A particle in a floor plan of eleven rectangles

· · · · A ·
· · · B C ·
· · · D E F
G H I J K ·

The columns are 2, 3, 4, 2, 1 and 1 wide, and the rows, from the top, 2, 2, 2 and 1 high. Bound the lowest eigenvalue λ of the continuum −∇² in the lettered region, with ψ = 0 on its walls. Is the five-point finite-difference eigenvalue a bound here?

Bounds are rounded outwards (lower ones down, upper ones up). Gaps and percentages come from the printed bounds.

Enlarging the region lowers λ, so the enclosing 13×7 box gives λ ≥ π²(1/169 + 1/49) ≥ 0.2598. Rounding it into a disc of the same area 28 also lowers it (Faber–Krahn), so λ ≥ 2.4048²π/28 ≥ 0.6488. Along a wall-to-wall chord of length ℓ, the kinetic energy is at least π²/ℓ² per unit probability. Summed over the axis-parallel chords through a point, 1/ℓ² is 1/144 + 1/49 = 193/7056 in K; 1/144 + 1/25 = 169/3600 in J; 1/49 + 1/16 = 65/784 in E; 1/25 + 1/16 = 41/400 in D; 1/49 + 1/9 = 58/441 in C; 1/25 + 1/9 = 34/225 in B; and no less in A, F, G, H and I. So λ ≥ 193π²/7056 ≥ 0.2699.

The inscribed 3×5 rectangle BCDEJK gives λ ≤ 34π²/225 ≤ 1.492. A better trial state mixes the normalized ground states of two rectangles, each extended by zero: u₁ on BCDEJK (3×5, level 1.492) and u₂ on DEF (4×2, level 3.085). Where they overlap, (∫uᵢuⱼ, ∫∇uᵢ·∇uⱼ) is (0.657, 0.665) for u₁u₂. These are rounded to the safe side, and ψ = 5u₁ + u₂ has ∫ψ² ≥ 32.57 and ∫|∇ψ|² ≤ 47.035, so λ ≤ 1.445.

Hersch's method gives each shared edge its own number p, and adds p∫ψ² over that edge to the energy on one side and −p∫ψ² on the other, which changes nothing in total. Each rectangle then separates into intervals with these Robin coefficients at their ends (∞ at walls), and λ is at least the lowest rectangle's level. The table gives each interval's two coefficients and its ground state, with rounded constants and coordinates measured within the rectangle, and adds up the exact levels, each rounded down.

rectangle | x ends: ground state | y ends: ground state | level ≥
A | (∞, ∞): sin(πx) | (−2.93, ∞): sinh(2.93(2−y)) | 9.869 − 8.585 = 1.284
B | (∞, 0.39): sin(0.976x) | (−0.28, ∞): sin(0.550(2−y)) | 0.951 + 0.302 = 1.253
C | (−0.39, ∞): sin(1.27(1−x)) | (−0.68, 2.93): sinh(0.605(2−y) + 0.21) | 1.622 − 0.366 = 1.256
D | (∞, 0.25): sin(0.918x) | (0.76, 0.28): cos(0.641y − 0.87) | 0.843 + 0.410 = 1.253
E | (−0.25, 1.37): sin(0.748(1−x) + 0.50) | (1.26, 0.68): sin(0.835y + 0.59) | 0.560 + 0.696 = 1.256
F | (−1.37, ∞): sinh(1.09(1−x)) | (∞, ∞): sin(πy/2) | −1.196 + 2.467 = 1.271
G | (∞, −2.93): sinh(2.93x) | (∞, ∞): sin(πy) | −8.585 + 9.869 = 1.284
H | (2.93, −2.93): exp(2.93x) | (∞, ∞): sin(πy) | −8.585 + 9.869 = 1.284
I | (2.93, −2.93): exp(2.93x) | (∞, ∞): sin(πy) | −8.585 + 9.869 = 1.284
J | (2.93, 0.18): sin(0.771x + 0.26) | (∞, −0.76): sin(0.828y) | 0.594 + 0.686 = 1.280
K | (−0.18, ∞): sin(1.45(1−x)) | (∞, −1.26): sinh(0.907y) | 2.093 − 0.822 = 1.271

Hence λ ≥ 1.253, set by B and D. Subdividing tightens this. Each row below uses the optimal p on its grid for the lower bound, and Rayleigh–Ritz with piecewise biquadratic functions for the upper one. Graded parts grow as 1:3:5:… from both ends.

parts per side | numbers p | functions | lower | upper | gap/upper | time
1 | 12 | 25 | 1.256 | 1.326 | 5.3% | 10 ms
2 equal | 68 | 137 | 1.268 | 1.315 | 3.6% | 50 ms
4 equal | 312 | 625 | 1.287 | 1.310 | 1.8% | 60 ms
8 equal | 1328 | 2657 | 1.297 | 1.308 | 0.84% | 0.2 s
8 graded | 1328 | 2657 | 1.3018 | 1.3065 | 0.36% | 0.3 s
16 graded | 5472 | 10945 | 1.3049 | 1.3063 | 0.11% | 0.7 s

The certificate's 1.253 closes 92% of the gap between Faber–Krahn's 0.6488 and the upper bound 1.3063.

On a box, the five-point Laplacian always underestimates λ. On this region it gives, in floating point:

spacing | inner points | eigenvalue | verdict
1/2 | 73 | 1.3248 | too high
1/3 | 193 | 1.3208 | too high
1/4 | 369 | 1.3175 | too high
1/6 | 889 | 1.3136 | too high
1/8 | 1633 | 1.3115 | too high
1/12 | 3793 | 1.3095 | too high
1/16 | 6849 | 1.3085 | too high

So it is not a lower bound here.